⁴⁶Ti in the f7/2–p3/2 shell model with pairing and quadrupole forces, spin 2

⁴⁶Ti is modelled as two protons and four neutrons outside an inert ⁴⁰Ca core, in the finite basis of the orbits 0f7/2 and 1p3/2 at ε = 0 and 2.1 MeV. They interact only through isovector pairing of time-reversed states, with G = 0.4 MeV (so that a J = 0 pair in one orbit gains (j + ½)G), and the force −0.12 MeV·(r₁r₂/b²)² P₂(cos θ₁₂) between distinct nucleons, for oscillator orbitals of length b. Bound E, the lowest of the 316 levels with spin I = 2.

Bounds are rounded outwards (lower ones down, upper ones up). Gaps come from the printed numbers.

Diagonal elements of the interaction V, in MeV:
f7/2–f7/2, J = 0…7: −2.18, −0.47, −0.27, −0.03, 0.19, 0.30, 0.19, −0.27
f7/2–p3/2, J = 2…5: −0.33, 0.05, 0.49, −0.59 (T = 0) and −0.36, 0.18, 0.12, 0.27 (T = 1)
p3/2–p3/2, J = 0…3: −1.29, −0.10, 0.29, −0.10
Between J = 0 pairs in f7/2, p3/2, V ≈ [−2.18, −1.74; −1.74, −1.29].

Average over all determinants of protons (f7/2)², neutrons (f7/2)⁴. Pair counts times means of the unrounded V, isospin 0 then 1, are 4.5·(−0.064) + 10.5·0.026 for f7/2–f7/2. With Σε = 0, this centroid, taken without regard to spin, is −0.02.

H is the sum over 15 pairs of V + (ε₁ + ε₂)/5, whose lowest eigenvalues, with their (J, T), are at least −3.259 (0, 1), −0.672 (1, 0), −0.532 (2, 1) and −0.488 (5, 0). So E ≥ 15·(−3.259) ≥ −48.89. By Yang's bound one pair state holds at most 6·20/(2·24) = 5/2 pairs, so filling the multiplets gives E ≥ (15/2)·(−3.259) + (15/2)·(−0.672) ≥ −29.49.

Minimizing ⟨H⟩ over two-body density matrices that obey necessary conditions gives a lower bound. Coupled to good angular momentum, the matrix has 30 entries, with ⟨I²⟩ = 6 (which fixes the spin only on average) and ⟨T²⟩ ≥ 2. D, Q and G require ⟨O†O⟩ ≥ 0 for O = aa, a†a† and a†a, and T1 and T2 require ⟨O†O + OO†⟩ ≥ 0 for a†a†a† and a†a†a, in blocks labelled by the rank and isospin of O. Where a row's optimum clearly violates a block not yet imposed, one is named. The last row gives up isospin averaging, to fix exactly Z = 2 valence protons.
conditions | blocks, largest size | E ≥ | gap | violated eigenvalue | time
D | 12, 3 | −31.13 | 376% | G(1, 0): −1.0 | 10 ms
DQ | 24, 3 | −31.13 | 376% | G(1, 0): −1.0 | 20 ms
DG | 28, 4 | −11.26 | 72% | T2(7/2, 1/2): −0.073 | 30 ms
DQG | 40, 4 | −11.26 | 72% | T2(7/2, 1/2): −0.073 | 40 ms
+T1 | 58, 12 | −11.26 | 72% | T2(7/2, 1/2): −0.073 | 80 ms
+T2 | 79, 34 | −9.39 | 43% | – | 0.3 s
+sharp Z | 86, 68 | −8.53 | 30% | – | 2 s
From above, diagonalization (2,675 states, 80 ms) gives −6.56. So −8.53 ≤ E ≤ −6.56 MeV, with the lower bound from the +sharp Z row, whose own certificate isn't printed. Gaps to that upper bound are shares of 6.54 MeV, the trial state's gain below the centroid.

In the trial state, the DQG certificate's squares make up its gap of 4.70 MeV (G 70%, D 30%). Of its 16 G blocks, these matter most. Listed, from unrounded values, are the lowest eigenvalue at the DQ optimum, the MeV lost if the block is dropped, its squares' value in the trial state, and the main transitions in its leading square.
block | eigenvalue | loss | value | transitions
(3, 0) | −1.05 | 1.1 | 0.87 | 41% p3/2→f7/2, 41% f7/2→f7/2, 18% f7/2→p3/2
(5, 0) | −0.62 | 1.0 | 1.33 | 64% p3/2→f7/2, 28% f7/2→p3/2, 8% f7/2→f7/2
(7, 0) | −0.34 | 0.48 | 0.63 | 100% f7/2→f7/2
(1, 0) | −1.05 | 0.26 | 0.30 | 61% p3/2→p3/2, 39% f7/2→f7/2
(4, 0) | −0.62 | 0.012 | 0.10 | 68% p3/2→f7/2, 32% f7/2→p3/2

The orbits' occupations (uncertified), and the number of pairs in the fullest J = 0 isotriplet:
optimum | f7/2 | p3/2 | pairs
DQ | 3.91 | 2.09 | 9.92
DQG | 4.83 | 1.17 | 2.77
+T1 | 4.83 | 1.17 | 2.77
+T2 | 5.05 | 0.95 | 2.28
diagonalization | 5.15 | 0.85 | 1.53

With ⟨H⟩ ≤ −6.56 added, the last rung proves that the lowest state has, on average, 3.70 to 5.98 nucleons in f7/2 and 0.02 to 2.30 in p3/2.